Raising a lower bound with T1 and T2 operators, a few at a time: 6 electrons in 5 orbitals of H₂ beside the allyl anion, 1.95 Å apart

H₂ beside the allyl anion, stacked in parallel 1.95 Å apart (atoms 1 to 2 are the first one's). Bond lengths in Å: H1–H2 0.78; C3–C4, C4–C5 1.37. We keep 6 electrons in 5 atom-centred combinations of RHF/cc-pVDZ orbitals, and freeze the other 20. They are 1 = s(H1), 2 = s(H2), 3 = p(C3), 4 = py(C4), 5 = p(C5).

Let a_p and b_p remove an up and a down electron from orbital p, and E_pq = a_p†a_q + b_p†b_q. Then H = Σ h_pq E_pq + ½ Σ (pq|rs) (E_pq E_rs − δ_qr E_ps) is defined by these rounded integrals, with h_pq = h_qp and (pq|rs) = (qp|rs) = (rs|pq). Any others are set to zero. That can drop small repulsion integrals. With that and the rounding, this H is only a model of the active space. Energies are in millihartree.
h11 = −1613, h22 = −1613, h33 = −1372, h44 = −1552, h55 = −1372, h12 = −336, h13 = −73, h14 = −65, h15 = 17, h23 = 17, h24 = −65, h25 = −73, h34 = −132, h35 = 1, h45 = −132
(11|11) = 784, (11|22) = 469, (11|33) = 258, (11|44) = 261, (11|55) = 201, (22|22) = 784, (22|33) = 201, (22|44) = 261, (22|55) = 258, (33|33) = 559, (33|44) = 322, (33|55) = 199, (44|44) = 639, (44|55) = 322, (55|55) = 559
(12|12) = 12, (13|13) = 3, (14|14) = 2, (24|24) = 2, (25|25) = 3, (34|34) = 6, (45|45) = 6
(11|12) = 5, (11|13) = −8, (11|14) = 8, (11|15) = 14, (11|23) = 5, (11|24) = 6, (11|25) = −5, (11|34) = 4, (11|35) = −2, (22|12) = 5, (22|13) = −5, (22|14) = 6, (22|15) = 5, (22|23) = 14, (22|24) = 8, (22|25) = −8, (22|35) = −2, (22|45) = 4, (33|12) = −3, (33|13) = −9, (33|14) = 6, (33|23) = 9, (33|24) = −2, (33|34) = −5, (33|35) = 11, (33|45) = −7, (44|12) = 2, (44|14) = −2, (44|15) = 3, (44|23) = 3, (44|24) = −2, (44|34) = −12, (44|35) = 4, (44|45) = −12, (55|12) = −3, (55|14) = −2, (55|15) = 9, (55|24) = 6, (55|25) = −9, (55|34) = −7, (55|35) = 11, (55|45) = −5

E₀ is the lowest energy of this finite-basis H for 6 electrons with total spin 0. ⟨H⟩ is linear in the moments γ_pq = ⟨E_pq⟩ and Γ(pq|rs) = ⟨E_pq E_rs⟩ − δ_qr γ_ps, the spin-free one- and two-electron reduced density matrices (RDMs). As H is real, we can take the state to be real, with γ_pq = γ_qp and Γ(pq|rs) = Γ(rs|pq) = Γ(qp|sr). Minimizing ⟨H⟩ over all values of the moments that meet a chosen set of necessary conditions is a semidefinite program, and gives a lower bound (the variational 2-RDM method, or bootstrap).

Our operators are the excitations E_pq, the triplet excitations M_pq = √6 b_p†a_q, the singlet pairs S_pq = b_q a_p + b_p a_q, the triplet pairs T_pq = √6 a_q a_p, the hole pairs S† and T†, and c_p = √2 a_p and c†. The square roots only clear fractions. Averaging a state over all directions of its spin leaves γ and Γ unchanged, so we always do so, for trial states too. Then γ and Γ determine the averages of our operators' products, through ⟨a_p†a_q⟩ = γ_pq/2, ⟨a_p†b_r†b_s a_q⟩ = [2Γ(pq|rs) + Γ(ps|rq)]/6 and ⟨a_p†a_r†a_s a_q⟩ = [Γ(pq|rs) − Γ(ps|rq)]/6, and the same with a and b exchanged.

The N-representability conditions that we impose are:
- Sum rules, two for the number of electrons and one for the total spin: Σ γ_pp = 6, Σ_r Γ(pq|rr) = 5γ_pq and Σ_r Γ(pr|rq) = −γ_pq.
- The square O†O has ⟨O†O⟩ ≥ 0 for every real combination O of the operators in a chosen basis, so that their moment matrix ⟨A†B⟩ is positive semidefinite. It has a block for each type of operator, and the constant 1 counts as type E. Complete blocks give the P (S, T), Q (S†, T†) and G (E, M) conditions.

For a cubic operator O, the three-body terms cancel in the anticommutator {O†, O} = O†O + OO†, which we take as its square. So ⟨{O†, O}⟩ ≥ 0 is one more condition on the same moments (Erdahl). Cubic operators in the basis get blocks of their own, with entries ⟨{A†, B}⟩. The blocks Ec and Ma hold the products E_pq c_r (spin 1/2) and M_pq a_r (spin 3/2), and if complete they give the T2 condition. Sc and Ta hold S_pq c_r (spin 1/2) and T_pq a_r (spin 3/2), and give T1. Not all are independent, as S_pq c_r + S_qr c_p + S_rp c_q = 0. As in the T2′ condition, block Ec can also take linear operators L′ and L″, through ⟨(O + L′)†(O + L′) + (O + L″)(O + L″)†⟩ ≥ 0.

This H is small enough to diagonalize, so we do that first. To make a trial state, we take the main kets of the exact lowest state, and optimize and round their amplitudes. This trial state, which we don't normalize, gives an upper bound. In its kets, pq creates the singlet pair a_p†b_q† + a_q†b_p†, and pp creates a_p†b_p†.
ψ = 500|12 33 55⟩ + 406|12 33 45⟩ + 406|12 34 55⟩ + 400|11 33 55⟩ + 400|22 33 55⟩ + 334|11 34 55⟩ + 334|22 33 45⟩ + 307|11 33 45⟩ + 307|22 34 55⟩ − 275|12 35 44⟩ − 210|11 35 44⟩ − 210|22 35 44⟩ + 162|12 33 44⟩ + 162|12 44 55⟩ + 136|11 44 55⟩ + 136|22 33 44⟩ + 123|11 33 44⟩ + 123|22 44 55⟩ − 118|11 23 55⟩ − 118|15 22 33⟩ + 107|11 25 33⟩ + 107|13 22 55⟩ − 102|11 23 45⟩ − 102|15 22 34⟩ + 95|11 25 34⟩ + 95|13 22 45⟩ − 88|11 23 44⟩ + 88|11 25 44⟩ + 88|13 22 44⟩ − 88|15 22 44⟩ − 68|11 24 55⟩ − 68|14 22 33⟩ + 61|11 24 33⟩ + 61|14 22 55⟩ + 31|11 22 34⟩ + 31|11 22 45⟩ + 30|11 22 44⟩ + 24|11 22 35⟩ − 23|13 44 55⟩ − 23|15 33 44⟩ − 23|23 44 55⟩ − 23|25 33 44⟩ − 21|13 25 44⟩ + 18|14 33 55⟩ + 18|24 33 55⟩ + 17|11 22 33⟩ + 17|11 22 55⟩ + 10|13 24 55⟩ + 10|14 25 33⟩
Its energy is U ≈ −5573.231, and its correlation energy, counted from the determinant of its most occupied natural orbitals, is 36. The orbitals hold 1.05, 1.05, 1.47, 0.94 and 1.47 electrons, each rounded separately. By the gap we mean U minus the lower bound, and by a gain or loss a rise or fall of the lower bound. We also use E₀ to judge our progress and decide when to stop.

We start with every linear and quadratic operator in the basis. The bound is then −5574.831.

At each step we look for single operators or small groups that would rule out the current minimizer, and shortlist them, mainly by cheap estimates that use ψ. We try each candidate by solving again, and keep the one that raises the bound most per operator. Those that we show or work through are picked afterwards: the winner, and a sample that favours large gains and violations. Choices are made before rounding, and ties or very near ties are broken arbitrarily. Gains, losses and computed bounds follow from the rounded gaps, so a very small gain or loss shows as zero. Moments, matrix entries, weights and other diagnostics are each rounded from unrounded values, so they can disagree in the last digits, or show as zero when small. Numbers are computed in floating point unless they are called proved. Proved bounds are rounded outwards, and the windows between them come from the printed numbers, as do percentages. By the minimizer we mean the optimal moments, taken near their analytic centre if they aren't unique.

The dual solution is a certificate: it writes ⟨H⟩ as the bound plus nonnegative terms, such as weighted squares. A term's slack is its value in ψ, so the slacks add up to the gap and show where the bound, or ψ, falls short. In a tight certificate, an operator's square can therefore have a large weight only if the operator nearly annihilates ψ. A certificate's split into squares isn't unique, so squares that we quote in different places can come from different splits.

Step 1. The gap is 1.600. We try 9 candidates, and show 5.
Slack in each block or other part of the certificate, leaving out any that rounds to zero: E 0.72, M 0.31, S 0.23, S† 0.19, T† 0.15.
Terms with most slack, taking at most one from each block: the square of E11 + E22 − 0.23 E44 − 1.84 + … with weight 86 has 0.30; the square of S12 − 0.62 S11 − 0.62 S22 + 0.17 S13 + … with weight 66 has 0.19.
Gains from some candidates: M31a2, M32a3, M41a5, M42a3 and M51a2 → 0.032; S11c2, S15c2, S22c1, S33c2 and S55c1 → 0.132; S11c2 and S22c1 → 0.001; S11c2, S22c1, S23c1, S33c2 and S35c2 → 0.252; S11c2, S22c1 and S55c1 → 0.012.
A larger group can help where its members can't. So when progress is slow, we may also add many of a block's operators at once, and repeatedly drop those that the certificate needs least. Of the groups along the way that are small enough for one step (never over 14) and keep over 15% of the gain that the pruning starts with, we take the one that gains most per operator. Blocks that are hardly violated or lack fewer than four operators are left out. A dash means that the operators added gain too little to be worth pruning, or that pruning left no such group. In block Ec the pruning starts from only 64 of the missing operators.
block | lowest eigenvalue if complete | missing operators | gain from all | group left by pruning | its gain | per operator
Ec | −0.019 | 135 | 1.592 | – | – | –
Ma | −0.020 | 50 | 1.547 | M14a5, M21a3, M24a5, M31a2, M32a4, M33a4, M34a5, M41a2, M41a3, M41a5, M42a3, M51a2, M51a4, M54a5 | 0.478 | 0.034
Sc | −0.025 | 50 | 1.428 | S11c2, S11c5, S15c2, S22c1, S33c1, S35c1, S55c1 | 0.488 | 0.070
We keep S11c2, S11c5, S15c2, S22c1, S33c1, S35c1 and S55c1.

Step 2. The gap is 1.112. We try 46 candidates, and show 4.
Terms with most slack: the square of S22c1 + 0.93 S11c2 − 0.15 S15c2 + 0.07 S35c1 + … with weight 37 has 0.22; the square of T35† − 0.66 T45† − 0.63 T34† + 0.37 T12† + … with weight 58 has 0.15; the square of E22 + 0.99 E55 − 0.7 E54 − 2.14 + … with weight 22 has 0.12.
The off-diagonal moments that lower the minimizer's energy most, relative to ψ, are γ24 = 0.033 (0.028 in ψ; coefficient −130 in ⟨H⟩, counting every term with this moment), γ14 = 0.033 (0.028 in ψ; coefficient −130 in ⟨H⟩), γ23 = −0.244 (−0.239 in ψ; coefficient 34 in ⟨H⟩) and γ15 = −0.244 (−0.239 in ψ; coefficient 34 in ⟨H⟩).
Gains from some candidates: S11c4 → 0.049; S13c2, S14c5 and S23c1 → 0.061; S23c1 → 0.037; S25c3 → 0.032.
We again add many operators at once and prune them. In block Ec the pruning starts from only 64 of the missing operators.
block | lowest eigenvalue if complete | missing operators | gain from all | group left by pruning | its gain | per operator
Ec | −0.012 | 135 | 1.104 | – | – | –
Ma | −0.011 | 50 | 1.059 | – | – | –
Sc | −0.015 | 43 | 0.940 | S11c3, S13c2, S22c3, S22c5, S23c1, S25c1, S33c2, S33c4, S34c1, S44c3, S44c5, S45c2, S55c2, S55c4 | 0.380 | 0.027
We keep S11c4, which takes three electrons from s(H1) and py(C4).

Step 3. The gap is 1.063. We try 55 candidates, and show 5.
Slack by part: E 0.30, M 0.27, S 0.02, S† 0.14, T† 0.17, Sc 0.16.
Gains from some candidates: S13c2 and S13c4 → 0.044; S14c3 → 0.009; S22c3 → 0.012; S22c3, S25c1 and S44c2 → 0.016; S44c1 → 0.010.
We again add many operators at once and prune them. In block Ec the pruning starts from only 64 of the missing operators.
block | lowest eigenvalue if complete | missing operators | gain from all | group left by pruning | its gain | per operator
Ec | −0.013 | 135 | 1.055 | – | – | –
Ma | −0.012 | 50 | 1.010 | – | – | –
Sc | −0.017 | 42 | 0.891 | S11c3, S13c2, S22c3, S22c5, S23c1, S25c1, S33c2, S33c4, S34c1, S44c3, S44c5, S45c2, S55c2, S55c4 | 0.378 | 0.027
We keep S11c3, S13c2, S22c3, S22c5, S23c1, S25c1, S33c2, S33c4, S34c1, S44c3, S44c5, S45c2, S55c2 and S55c4.

Step 4. The gap is 0.685. We try 32 candidates.
Terms with most slack: the square of T35† − 0.68 T34† − 0.67 T45† + 0.6 T12† + … with weight 36 has 0.11; the square of S11c2 + 0.9 S22c1 − 0.25 S11c5 + 0.19 S22c5 + … with weight 34 has 0.08; the square of E22 + 0.62 E12 − 0.6 E21 − 1.21 + … with weight 166 has 0.07.
As a check, we then solve for each operator not yet in block Sc, with these gains: S12c3 → 0.000; S12c4 → 0.031; S12c5 → 0.000; S13c4 → 0.029; S13c5 → 0.020; S14c2 → 0.031; S14c3 → 0.029; S14c5 → 0.013; S15c3 → 0.020; S15c4 → 0.012; S22c4 → 0.019; S23c4 → 0.013; S23c5 → 0.033; S24c1 → 0.022; S24c3 → 0.003; S24c5 → 0.004; S25c3 → 0.010; S25c4 → 0.004; S33c5 → 0.045; S34c2 → 0.008; S34c5 → 0.042; S35c2 → 0.061; S35c4 → 0.063; S44c1 → 0.003; S44c2 → 0.022; S45c1 → 0.018; S45c3 → 0.031; S55c3 → 0.047.
The best of these is also the best of our candidates. We keep S35c4, which takes three electrons from p(C3), py(C4) and p(C5). To see why S35c4 and S55c4 go together, note that S35c4|12 33 45⟩ = −0.5 S55c4|12 34 55⟩. These kets have amplitudes 406 and 406 in ψ, so they cancel in S35c4 + 0.5 S55c4. Its square averages to 0.50 in ψ, against 1.0 for S35c4 alone. The new certificate has S35c4 in the square of S13c2 − 0.96 S11c2 − 0.88 S23c1 − 0.74 S44c3 − 0.66 S35c4 − 0.63 S55c4 + …, with weight 6.7, and its cross terms with S35c4 supply −13 of the coefficient −14 of Γ(33|45) in ⟨H⟩.

If a square averages to −v at the minimizer, forcing it up to zero should raise the bound by about kv²/2, where k is its stiffness. A new operator often gains more than that, since it allows other squares too. One extra solve gives the stiffness of every square: 1/k = gᵀ(∇²Φ)⁻¹g, where g is the gradient of that average with respect to the independent moments, and Φ = −μ Σ log det is the interior-point solver's barrier, summed over the blocks and scalar inequalities, at the central path's point with μ = gap/200.

Step 5. The gap is 0.622. We try 28 candidates, and show 9.
add | lowest eigenvector of the enlarged matrix | eigenvalue −v | eigenvector's square in ψ | k | kv²/2 | gain
S13c5 | 0.5 S22c1 + 0.5 S13c2 − 0.3 S11c2 − 0.3 S13c5 + … | −0.0020 | 0.0021 | 6500 | 0.013 | 0.017
S14c2, S22c4, S24c1 | 0.5 S14c2 − 0.5 S24c1 + 0.4 S22c4 − 0.3 S11c4 + … | −0.0056 | 0.0014 | 3100 | 0.049 | 0.098
S14c3 | 0.6 S22c1 + 0.5 S13c2 + 0.3 S14c3 + 0.2 S11c3 + … | −0.0015 | 0.0016 | 12000 | 0.014 | 0.025
S14c5 | 0.5 S13c2 + 0.5 S22c1 + 0.3 S11c5 − 0.2 S14c5 + … | −0.00046 | 0.0024 | 16000 | 0.002 | 0.003
S23c4 | 0.7 S13c2 − 0.4 S23c1 − 0.3 S23c4 − 0.2 S11c2 + … | −0.0019 | 0.0019 | 8700 | 0.016 | 0.025
S23c5 | 0.6 S13c2 − 0.4 S23c1 + 0.3 S11c5 − 0.1 S23c5 + … | −0.0011 | 0.0015 | 30000 | 0.018 | 0.026
S25c3 | 0.5 S11c2 + 0.4 S25c1 − 0.4 S22c1 − 0.3 S25c3 + … | −0.0027 | 0.0023 | 4600 | 0.017 | 0.017
S35c2 | 0.5 S23c1 − 0.5 S13c2 − 0.4 S25c1 − 0.2 S35c2 + … | −0.0015 | 0.0012 | 21000 | 0.024 | 0.030
S44c2 | 0.5 S11c2 + 0.4 S22c1 + 0.4 S13c2 + 0.09 S44c2 + … | −0.00039 | 0.0011 | 57000 | 0.004 | 0.010
We keep S14c2, S22c4 and S24c1. Note that (S22c4)†|11 33 55⟩ = (S11c4)†|22 33 55⟩. These kets have amplitudes 400 and 400 in ψ, so they cancel in the adjoint of S22c4 − S11c4. Its square averages to 0.41 in ψ, against 1.6 for S22c4 alone. The new certificate has S22c4 in the square of S14c2 − 0.89 S24c1 + 0.61 S22c4 − 0.5 S11c4 + …, with weight 7.5.

Step 6. The gap is 0.524. We try 26 candidates, and show 9.
Slack by part: E 0.11, M 0.05, S 0.01, S† 0.06, T† 0.08, Sc 0.21.
add | eigenvector | −v | in ψ | k | kv²/2 | gain
S13c4 | 0.6 S13c2 + 0.5 S22c1 − 0.3 S13c4 − 0.3 S23c1 + … | −0.0013 | 0.00092 | 20000 | 0.017 | 0.034
S14c3 | 0.6 S13c2 + 0.5 S22c1 + 0.3 S14c3 − 0.3 S23c1 + … | −0.0013 | 0.00085 | 22000 | 0.019 | 0.034
S14c5 | 0.4 S13c2 − 0.4 S23c1 + 0.3 S22c1 − 0.3 S14c5 + … | −0.00069 | 0.0016 | 22000 | 0.005 | 0.008
S25c3 | 0.4 S11c2 + 0.4 S25c1 − 0.3 S15c2 − 0.3 S25c3 + … | −0.0023 | 0.0014 | 6600 | 0.017 | 0.024
S34c2 | 0.5 S13c2 − 0.4 S33c2 − 0.4 S23c1 + 0.3 S34c2 + … | −0.0021 | 0.0012 | 10000 | 0.022 | 0.030
S35c2 | 0.4 S23c1 − 0.4 S13c2 + 0.4 S15c2 − 0.2 S35c2 + … | −0.0016 | 0.00082 | 29000 | 0.037 | 0.042
S44c1 | 0.5 S11c2 + 0.5 S22c1 + 0.4 S44c3 + 0.1 S44c1 + … | −0.00090 | 0.0011 | 46000 | 0.019 | 0.037
S44c2 | 0.5 S11c2 + 0.4 S22c1 + 0.3 S44c5 + 0.1 S44c2 + … | −0.0010 | 0.00070 | 50000 | 0.025 | 0.037
S45c3 | 0.4 S44c3 + 0.4 S25c1 − 0.3 S45c3 − 0.3 S44c5 + … | −0.0012 | 0.00062 | 48000 | 0.035 | 0.040
We keep S35c2, which takes three electrons from s(H2), p(C3) and p(C5).

Step 7. The gap is 0.482. We try 25 candidates, and show 9.
Terms with most slack: the square of S13c2 − S25c1 − 0.9 S33c4 + 0.9 S55c4 + … with weight 7.5 has 0.09; the square of T35† − 0.54 T34† − 0.54 T45† + 0.35 T12† + … with weight 32 has 0.07.
add | eigenvector | −v | in ψ | k | kv²/2 | gain
S13c4 | 0.5 S22c1 + 0.5 S13c2 − 0.4 S13c4 − 0.2 S44c5 + … | −0.0015 | 0.0011 | 13000 | 0.015 | 0.023
S13c5, S25c4 | 0.5 S25c1 + 0.3 S11c2 − 0.3 S13c2 − 0.3 S25c4 + … | −0.0033 | 0.00081 | 6300 | 0.034 | 0.051
S15c4 | 0.6 S25c1 − 0.3 S13c2 − 0.3 S15c2 − 0.3 S15c4 + … | −0.0019 | 0.0013 | 8700 | 0.016 | 0.020
S23c4 | 0.6 S13c2 − 0.3 S25c1 − 0.3 S23c1 − 0.3 S23c4 + … | −0.0019 | 0.0013 | 8700 | 0.016 | 0.020
S24c5 | 0.5 S11c2 + 0.4 S25c1 + 0.4 S24c5 − 0.3 S44c3 + … | −0.0015 | 0.0011 | 14000 | 0.016 | 0.023
S25c4 | 0.5 S11c2 + 0.5 S25c1 − 0.4 S25c4 − 0.2 S44c3 + … | −0.0015 | 0.0011 | 13000 | 0.015 | 0.023
S34c2 | 0.5 S13c2 − 0.4 S33c2 − 0.3 S23c1 + 0.3 S34c2 + … | −0.0019 | 0.0012 | 9400 | 0.017 | 0.022
S34c5 | 0.5 S44c5 − 0.4 S34c5 − 0.4 S44c3 − 0.3 S14c2 + … | −0.0014 | 0.00048 | 47000 | 0.046 | 0.056
S45c3 | 0.5 S44c3 − 0.4 S45c3 − 0.4 S44c5 − 0.3 S24c1 + … | −0.0014 | 0.00048 | 47000 | 0.046 | 0.056
We keep S34c5, which takes three electrons from p(C3), py(C4) and p(C5). Note that S44c3|12 35 44⟩ = S34c5|12 34 55⟩. These kets have amplitudes −275 and 406 in ψ, so they cancel in S44c3 + 0.68 S34c5. Its square averages to 0.25 in ψ, against 0.72 for S44c3 alone. The new certificate has S34c5 in the square of S44c3 − S44c5 + 0.79 S14c2 + 0.72 S34c5 − 0.54 S55c4 + …, with weight 10, and its cross terms with S34c5 supply 16 of the coefficient 22 of Γ(35|55) in ⟨H⟩.

Step 8. The gap is 0.426. We try 24 candidates, and show 6.
add | eigenvector | −v | in ψ | k | kv²/2 | gain
S13c4, S25c4 | 0.4 S25c1 − 0.4 S13c2 − 0.3 S25c4 + 0.3 S13c4 + … | −0.0031 | 0.0010 | 8400 | 0.040 | 0.079
S15c4 | 0.5 S25c1 − 0.3 S15c4 − 0.3 S15c2 − 0.3 S55c1 + … | −0.0024 | 0.0014 | 7600 | 0.022 | 0.023
S33c5, S55c3 | 0.5 S33c5 − 0.4 S55c3 − 0.3 S34c5 + 0.3 S13c2 + … | −0.0037 | 0.0016 | 6300 | 0.043 | 0.081
S44c1 | 0.6 S11c2 + 0.6 S22c1 + 0.3 S44c3 + 0.2 S44c1 + … | −0.0011 | 0.0012 | 32000 | 0.019 | 0.044
S45c1 | 0.4 S25c1 + 0.3 S44c5 − 0.3 S55c1 + 0.3 S45c1 + … | −0.0030 | 0.00091 | 7700 | 0.035 | 0.038
S55c3 | 0.5 S35c4 + 0.3 S11c5 + 0.3 S55c3 + 0.3 S25c1 + … | −0.0013 | 0.0013 | 22000 | 0.019 | 0.033
We keep S44c1, which takes three electrons from s(H1) and py(C4).

Step 9. The gap is 0.382. We try 18 candidates, and show 8.
Slack by part: E 0.106, M 0.045, S 0.006, S† 0.057, T† 0.054, Sc 0.114.
add | eigenvector | −v | in ψ | k | kv²/2 | gain
S15c3 | 0.4 S22c1 + 0.3 S14c2 − 0.3 S24c1 + 0.2 S15c3 + … | −0.0012 | 0.0012 | 13000 | 0.009 | 0.018
S15c4, S23c4 | 0.4 S25c1 − 0.4 S13c2 − 0.3 S11c4 + 0.3 S22c4 + … | −0.0033 | 0.00061 | 8900 | 0.048 | 0.040
S23c4 | 0.4 S13c2 − 0.3 S23c4 − 0.3 S44c5 − 0.3 S23c1 + … | −0.0021 | 0.0012 | 7800 | 0.017 | 0.017
S23c5 | 0.4 S11c2 − 0.4 S14c2 + 0.4 S24c1 + 0.2 S23c5 + … | −0.0012 | 0.0013 | 13000 | 0.009 | 0.016
S24c5 | 0.5 S11c2 + 0.4 S25c1 + 0.4 S24c5 + 0.3 S24c1 + … | −0.0012 | 0.0010 | 16000 | 0.012 | 0.017
S33c5 | 0.3 S35c4 + 0.3 S13c2 + 0.3 S33c5 + 0.3 S22c3 + … | −0.00068 | 0.00090 | 32000 | 0.007 | 0.015
S34c2 | 0.3 S13c2 − 0.3 S33c2 − 0.3 S44c5 + 0.3 S34c2 + … | −0.0029 | 0.00068 | 6900 | 0.029 | 0.030
S45c1 | 0.4 S25c1 − 0.3 S15c2 − 0.3 S55c1 + 0.3 S45c1 + … | −0.0028 | 0.00075 | 8700 | 0.034 | 0.037
We keep S45c1, which takes three electrons from s(H1), py(C4) and p(C5). The new certificate has S45c1 in the square of S44c3 + 0.89 S15c2 − 0.88 S25c1 − 0.6 S45c1 + …, with weight 5.1.

Step 10. The gap is 0.345. We try 19 candidates, and show 7.
Terms with most slack: the square of E22 + 0.58 E12 − 0.58 E21 − 1.67 + … with weight 146 has 0.05; the square of T35† − 0.45 T45† − 0.34 T34† + 0.24 T13† + … with weight 27 has 0.044.
add | eigenvector | −v | in ψ | k | kv²/2 | gain
S13c5, S25c4 | 0.4 S25c1 + 0.4 S11c2 − 0.3 S14c2 − 0.3 S25c4 + … | −0.0015 | 0.00075 | 9800 | 0.011 | 0.028
S14c5 | 0.5 S24c1 − 0.4 S14c2 + 0.4 S23c1 + 0.2 S14c5 + … | −0.00041 | 0.00075 | 42000 | 0.004 | 0.007
S23c5 | 0.4 S15c2 − 0.4 S11c2 − 0.3 S24c1 − 0.2 S23c5 + … | −0.00049 | 0.00067 | 38000 | 0.005 | 0.009
S24c3 | 0.5 S14c2 − 0.5 S24c1 − 0.3 S22c3 + 0.3 S24c3 + … | −0.00074 | 0.00081 | 18000 | 0.005 | 0.012
S25c4 | 0.6 S11c2 + 0.4 S25c1 − 0.3 S25c4 + 0.3 S22c1 + … | −0.00080 | 0.00061 | 22000 | 0.007 | 0.014
S33c5, S55c3 | 0.5 S33c5 − 0.5 S55c3 − 0.4 S34c5 − 0.3 S33c4 + … | −0.0028 | 0.0010 | 8000 | 0.031 | 0.053
S34c2 | 0.4 S33c2 − 0.4 S34c2 − 0.4 S13c2 + 0.4 S23c1 + … | −0.0023 | 0.0010 | 5300 | 0.014 | 0.020
We keep S33c5 and S55c3. Note that S34c5|12 34 55⟩ = S33c5|12 33 55⟩ and S34c5|13 24 55⟩ = −0.5 S33c5|12 33 55⟩. In ψ, |12 34 55⟩, |13 24 55⟩ and |12 33 55⟩ have amplitudes 406, 10 and 500, so they cancel in S34c5 − 0.8 S33c5. Its square averages to 0.71 in ψ, against 1.6 for S34c5 alone. The new certificate has S33c5 in the square of S34c5 + 0.82 S14c2 + 0.82 S22c1 − 0.59 S33c5 + …, with weight 10.

Step 11. The gap is 0.292. We try 18 candidates, and show 8.
add | eigenvector | −v | in ψ | k | kv²/2 | gain
S13c5 | 0.4 S13c2 − 0.3 S23c1 + 0.3 S22c1 − 0.2 S13c5 + … | −0.0014 | 0.0011 | 15000 | 0.015 | 0.024
S13c5, S23c4 | 0.5 S13c2 − 0.4 S23c1 − 0.3 S25c1 − 0.2 S33c2 + … | −0.0021 | 0.00083 | 6500 | 0.014 | 0.032
S14c5 | 0.5 S13c2 − 0.4 S23c1 + 0.3 S22c3 − 0.2 S14c5 + … | −0.00035 | 0.00063 | 68000 | 0.004 | 0.007
S15c3 | 0.4 S13c2 − 0.3 S23c1 + 0.3 S22c1 + 0.2 S15c3 + … | −0.0013 | 0.0010 | 17000 | 0.014 | 0.024
S23c5 | 0.4 S25c1 − 0.4 S15c2 + 0.3 S55c3 + 0.2 S23c5 + … | −0.0012 | 0.0010 | 18000 | 0.013 | 0.019
S25c4 | 0.5 S11c2 − 0.4 S44c5 + 0.4 S25c1 − 0.3 S25c4 + … | −0.00064 | 0.00075 | 31000 | 0.006 | 0.014
S34c2 | 0.4 S13c2 − 0.4 S33c2 − 0.4 S23c1 + 0.3 S34c2 + … | −0.0021 | 0.0012 | 6200 | 0.014 | 0.023
S44c2 | 0.4 S55c3 − 0.3 S33c5 − 0.3 S24c1 − 0.3 S44c2 + … | −0.00092 | 0.0020 | 8000 | 0.003 | 0.009
We keep S13c5, which takes three electrons from s(H1), p(C3) and p(C5).

Step 12. The gap is 0.268. We try 12 candidates, and show 8.
add | eigenvector | −v | in ψ | k | kv²/2 | gain
S13c4 | 0.4 S13c4 + 0.3 S44c3 + 0.3 S11c5 − 0.3 S11c4 + … | −0.0010 | 0.00088 | 18000 | 0.009 | 0.017
S14c3 | 0.4 S14c3 − 0.3 S44c3 + 0.3 S25c1 − 0.3 S11c5 + … | −0.0010 | 0.00095 | 17000 | 0.009 | 0.017
S15c4 | 0.4 S11c2 + 0.4 S11c3 + 0.3 S22c1 − 0.2 S15c4 + … | −0.00023 | 0.00063 | 77000 | 0.002 | 0.005
S23c4 | 0.4 S44c3 + 0.3 S13c2 − 0.3 S44c5 − 0.2 S23c4 + … | −0.00062 | 0.00068 | 21000 | 0.004 | 0.008
S23c5 | 0.5 S11c2 + 0.4 S25c1 − 0.3 S15c2 + 0.2 S23c5 + … | −0.00076 | 0.00048 | 71000 | 0.021 | 0.024
S24c5 | 0.6 S11c2 + 0.4 S25c1 + 0.3 S24c5 + 0.3 S22c5 + … | −0.00085 | 0.00046 | 36000 | 0.013 | 0.023
S25c3 | 0.5 S11c2 + 0.4 S25c1 − 0.3 S15c2 − 0.2 S25c3 + … | −0.00079 | 0.00051 | 62000 | 0.019 | 0.024
S34c2 | 0.4 S13c2 − 0.4 S23c1 − 0.4 S33c2 + 0.3 S34c2 + … | −0.0016 | 0.00078 | 7800 | 0.010 | 0.019
We keep S23c5, which takes three electrons from s(H2), p(C3) and p(C5).

Step 13. The gap is 0.244. We try 10 candidates, and show 8.
Slack by part: E 0.092, M 0.018, S 0.010, S† 0.018, T† 0.012, Sc 0.094.
Terms with most slack: the square of E22 + 0.61 E12 − 0.6 E21 − 1.41 + … with weight 151 has 0.041; the square of S24c1 + 0.97 S23c1 − 0.9 S14c2 − 0.76 S15c2 + … with weight 7.0 has 0.031.
add | eigenvector | −v | in ψ | k | kv²/2 | gain
S13c4 | 0.5 S13c4 − 0.3 S11c3 + 0.3 S34c1 − 0.3 S11c4 + … | −0.0012 | 0.0010 | 16000 | 0.012 | 0.014
S14c3 | 0.5 S14c3 + 0.3 S11c3 + 0.3 S22c1 + 0.3 S11c4 + … | −0.0012 | 0.0011 | 15000 | 0.011 | 0.014
S14c5 | 0.4 S44c5 − 0.4 S34c5 + 0.3 S11c3 + 0.2 S14c5 + … | −0.00013 | 0.00043 | 83000 | 0.001 | 0.002
S23c4 | 0.4 S13c2 − 0.4 S23c1 + 0.3 S44c3 − 0.3 S23c4 + … | −0.00075 | 0.00059 | 21000 | 0.006 | 0.015
S24c3 | 0.4 S14c2 − 0.4 S24c1 − 0.3 S13c2 + 0.3 S24c3 + … | −0.00076 | 0.00060 | 19000 | 0.005 | 0.012
S24c5 | 0.4 S44c5 − 0.4 S24c5 − 0.3 S33c5 − 0.3 S11c2 + … | −0.00082 | 0.0010 | 21000 | 0.007 | 0.010
S25c4 | 0.5 S44c5 + 0.4 S25c4 − 0.3 S11c2 − 0.2 S33c5 + … | −0.00082 | 0.00092 | 21000 | 0.007 | 0.010
S34c2 | 0.5 S13c2 − 0.4 S23c1 − 0.4 S33c2 + 0.3 S34c2 + … | −0.0016 | 0.00073 | 8500 | 0.011 | 0.020
We keep S34c2, which takes three electrons from s(H2), p(C3) and py(C4).

In tables, O combines the new operators, and perhaps some already in the basis, so that its square has a negative average at the minimizer.

Steps 14 to 17, showing only what we keep:
step | gap | add | O | ⟨{O†, O}⟩ | in ψ | gain
14 | 0.224 | S13c4 | (no short one found with round coefficients and a sizeable violation) | – | – | 0.016
15 | 0.208 | S24c5 | (no short one found with round coefficients and a sizeable violation) | – | – | 0.013
16 | 0.195 | S15c4, S23c4 | (no short one found with round coefficients and a sizeable violation) | – | – | 0.017
17 | 0.178 | S44c2 | (no short one found with round coefficients and a sizeable violation) | – | – | 0.006

With 40 operators added, the bound is −5573.403 and the gap is 0.172. We stop here, because we find no single operator or small group that rules out the minimizer. Adding many operators at once and pruning them gives no useful small group either.

To judge what completing one block would gain, we can add up kv²/2 over the negative eigenvectors that it would have at the last minimizer:
block | lowest eigenvalue | Σ kv²/2 | gain
Ec | −0.0024 | 0.35 | 0.166
Ma | −0.0017 | 0.14 | 0.124
Sc | 0 | 0 | 0.000
Ta | 0 | 0 | 0.000
Completing every cubic block would leave a gap of 0.005.

The sum-of-squares certificate for the conditions that we chose, rounded to rational numbers and verified in exact arithmetic, proves E₀ ≥ −5573.404. These are some of its main squares:
weight | operator | slack
36 | S11c2 + 0.95 S22c1 + 0.38 S44c3 + 0.32 S44c5 + … | 0.009
29 | S34c5 − 0.62 S44c5 + 0.58 S44c3 + 0.49 S35c4 + … | 0.006
17 | S15c2 − 0.86 S25c1 + 0.43 S13c2 + 0.42 S55c1 + … | 0.018
17 | S14c2 − 0.97 S24c1 + 0.37 S22c1 + 0.34 S22c4 + … | 0.015
16 | S23c1 − 0.79 S13c2 + 0.43 S11c3 + 0.4 S33c2 + … | 0.019
1.5 | S22c3 − 0.9 S11c5 − 0.88 S22c4 + 0.83 S11c4 + … | 0.003
Note that (S14c2)†|12 33 55⟩ = (S24c1)†|12 33 55⟩. So this ket of ψ is annihilated by the adjoint of S14c2 − S24c1. Its square averages to 0.24 in ψ, against 0.63 for S14c2 alone.

With the trial state, we have proved −5573.404 ≤ E₀ ≤ −5573.231, a window of 0.173, or 0.48% of ψ's correlation energy. Our earlier diagonalization gave E₀ ≈ −5573.234, so the lower bound is off by 0.170 and the upper by 0.003.